Forces and potentials from energy bounds for ¹A₁, ³A₁ and ³B₂ in LiH₂³⁺ (isosceles triangle with apex angle 90°, R = 2.5 bohr)

Two electrons move in the continuum around fixed nuclei: H(1) and H(2) are each a distance R from Li, at an angle of 90°, where R = 2.5. In atomic units Ĥ = h₁ + h₂ + 1/r₁₂, with h = −∇²/2 − 1/r_H(1) − 3/r_Li − 1/r_H(2). Energies omit the nuclear repulsion, 2·3/2.5 + 1/3.536 ≈ 2.683. The point group is C2v, with H(1) at (0, 1.77, −1.06), Li at (0, 0, 0.71) and H(2) at (0, −1.77, −1.06). In each of the sectors ¹A₁ (totally symmetric), ³A₁ and ³B₂ (transforming like y), the levels are E₀ ≤ E₁ ≤ …, with each multiplet counted once. What does an enclosure of E₀ prove about the exact state?

Bounds are rounded outwards (lower ones and ρ down, upper ones up), and the factor 2λ + 2c − s is rounded up. Relative widths come from the printed numbers.

Certified lower bounds on the levels of h include −5.314 (1a₁), −2.223 (2a₁), −2.080 (1b₂), −1.745 (3a₁), −1.531 (2b₂), −1.405 (4a₁) and −1.053 (3b₂). Their sums bound the levels of Ĥ, as the repulsion is positive. Bazley's projection, 1/r₁₂ ≥ (Q r₁₂ Q)⁻¹ with Q spanned by the pairs of 44 orbitals, restores part of it:

sector | some low configurations without repulsion | Bazley's E₀ ≥ | Bazley's E₁ ≥
¹A₁ | (1a₁)² −10.628, 1a₁ 2a₁ −7.537, 1a₁ 3a₁ −7.059 | −9.015 | −6.963
³A₁ | 1a₁ 2a₁ −7.537, 1a₁ 3a₁ −7.059, 1a₁ 4a₁ −6.719 | −7.008 | −6.466
³B₂ | 1a₁ 1b₂ −7.394, 1a₁ 2b₂ −6.845, 1a₁ 3b₂ −6.367 | −6.866 | −6.322

A normalized ψ of K correlated Gaussians has λ = ⟨Ĥ⟩ and r = (Ĥ − λ)ψ. Even with half its kinetic energy, h is certified to stay above −10.9. So with T the electrons' kinetic energy and any s > 0, Ĥ + c ≥ (T + s)/2 for c = 21.8 + s/2. Given ρ ≤ E₁ and μ ≥ ⟨r|(Ĥ + c)⁻¹|r⟩, the weighted Temple inequality bounds λ − E₀ by ε = μ(ρ + c)/(ρ − λ). Where Bazley's bound on E₀ is closer, ε is the distance to that. The part χ of ψ orthogonal to the exact state lies above ρ and has ⟨χ|Ĥ − E₀|χ⟩ ≤ ε, so ‖χ‖² ≤ b = ε/(ρ − λ) and ⟨χ|T|χ⟩ ≤ τ = 2ε + (2λ + 2c − s)b. By hydrogen's inequality ⟨χ|1/r|χ⟩ ≤ ‖χ‖‖∇χ‖, its 1/r₁₂ is at most √(bτ), and its Σ1/r over both electrons twice that. For an operator A ≥ 0, √⟨A⟩ obeys the triangle inequality, so the exact mean lies between the two values (√⟨ψ|A|ψ⟩ ± √⟨χ|A|χ⟩)², once the larger is divided by 1 − b. Each step is rounded outwards, with μ covering the rounding of λ, and each ± has one more unit in its last digit for the rounding of the root before it.

¹A₁ has ρ = −6.963, s = 5 and c = 24.3. Some smaller bases give:

K | λ | μ | ε | b | τ | √(T in ψ) ± √τ | exact T
16 | −8.8845 | 0.00194 | 0.0176 | 0.00916 | 0.272 | 2.695 ± 0.523 | [4.7, 10.5]
32 | −8.88536 | 0.000156 | 0.00141 | 0.000734 | 0.0218 | 2.695 ± 0.149 | [6.4, 8.1]
64 | −8.8854249 | 9.82×10⁻⁶ | 0.0000886 | 4.61×10⁻⁵ | 0.00137 | 2.6948 ± 0.0372 | [7.06, 7.47]

At K = 128 (13 s), λ = −8.88542832 and μ = 9.34×10⁻⁷. Rounding up, ε = 0.00000843, b = 0.00000843/1.92242832 = 4.39×10⁻⁶, τ = 2·0.00000843 + 25.83·4.39×10⁻⁶ = 0.000131 and √(bτ) = 2.40×10⁻⁵.

A | mean in ψ | its root ± √(bound in χ) | exact mean | relative width
T | 7.26207 | 2.6948 ± 0.0116 | [7.19, 7.33] | 1.9%
1/r₁₂ | 1.563778 | 1.25051 ± 0.00491 | [1.551, 1.577] | 1.7%
Σ1/r_H(1) | 0.805750 | 0.89764 ± 0.00694 | [0.793, 0.819] | 3.2%
Σ1/r_Li | 5.366591 | 2.31659 ± 0.00694 | [5.334, 5.399] | 1.2%

³A₁ has ρ = −6.466, s = 5 and c = 24.3. Some smaller bases give:

K | λ | μ | ε | b | τ | √(T in ψ) ± √τ | exact T
32 | −6.9883 | 0.00103 | 0.0197 | 0.0378 | 1.16 | 2.30 ± 1.09 | [1, 12]
64 | −6.98882 | 9.64×10⁻⁵ | 0.00329 | 0.00630 | 0.194 | 2.299 ± 0.442 | [3.4, 7.6]
128 | −6.988864 | 1.16×10⁻⁵ | 0.000396 | 0.000758 | 0.0233 | 2.299 ± 0.154 | [4.6, 6.1]

At K = 256 (45 s), λ = −6.9888686 and μ = 2.16×10⁻⁶. Rounding up, ε = 0.0000737, b = 0.0000737/0.5228686 = 0.000141, τ = 2·0.0000737 + 29.63·0.000141 = 0.00433 and √(bτ) = 0.000782.

A | mean in ψ | its root ± √(bound in χ) | exact mean | relative width
T | 5.28371 | 2.2986 ± 0.0660 | [4.98, 5.60] | 12%
1/r₁₂ | 0.49151 | 0.7011 ± 0.0281 | [0.452, 0.532] | 16%
Σ1/r_H(1) | 1.06232 | 1.0307 ± 0.0397 | [0.98, 1.15] | 16%
Σ1/r_Li | 3.54649 | 1.8832 ± 0.0397 | [3.39, 3.70] | 8.7%

³B₂ has ρ = −6.322, s = 5 and c = 24.3. Some smaller bases give:

K | λ | μ | ε | b | τ | √(T in ψ) ± √τ | exact T
32 | −6.8459 | 0.000754 | 0.0201 | 0.0384 | 1.19 | 2.30 ± 1.11 | [1, 13]
64 | −6.84626 | 6.72×10⁻⁵ | 0.00231 | 0.00441 | 0.137 | 2.300 ± 0.372 | [3.7, 7.2]
128 | −6.846292 | 8.33×10⁻⁶ | 0.000286 | 0.000546 | 0.0170 | 2.300 ± 0.132 | [4.7, 6.0]

At K = 256 (45 s), λ = −6.8462951 and μ = 2.01×10⁻⁶. Rounding up, ε = 0.0000690, b = 0.0000690/0.5242951 = 0.000132, τ = 2·0.0000690 + 29.91·0.000132 = 0.00409 and √(bτ) = 0.000735.

A | mean in ψ | its root ± √(bound in χ) | exact mean | relative width
T | 5.28795 | 2.2996 ± 0.0641 | [4.99, 5.59] | 11%
1/r₁₂ | 0.47770 | 0.6912 ± 0.0273 | [0.440, 0.517] | 16%
Σ1/r_H(1) | 1.08296 | 1.0407 ± 0.0385 | [1.00, 1.17] | 16%
Σ1/r_Li | 3.48201 | 1.8660 ± 0.0385 | [3.33, 3.63] | 8.6%

The total energy E is E₀ ∈ [λ − ε, λ] plus the centres' own [2.6828, 2.6829]. The virial theorem gives the force on a uniform stretch, −R dE/dR = E + ⟨T⟩:

state | E | E + ⟨T⟩ | dE/dR | the frame tends to
¹A₁ | [−6.2027, −6.2025] | [0.9873, 1.1275] | [−0.451, −0.394] | expand
³A₁ | [−4.3062, −4.3059] | [0.6738, 1.2941] | [−0.52, −0.26] | expand
³B₂ | [−4.1636, −4.1633] | [0.8264, 1.4267] | [−0.58, −0.33] | expand

The exact means are ordered (with overlapping ones in braces) as follows.
T: {³A₁, ³B₂} < ¹A₁
1/r₁₂: {³B₂, ³A₁} < ¹A₁
Σ1/r_H(1): ¹A₁ < {³A₁, ³B₂}
Σ1/r_Li: {³B₂, ³A₁} < ¹A₁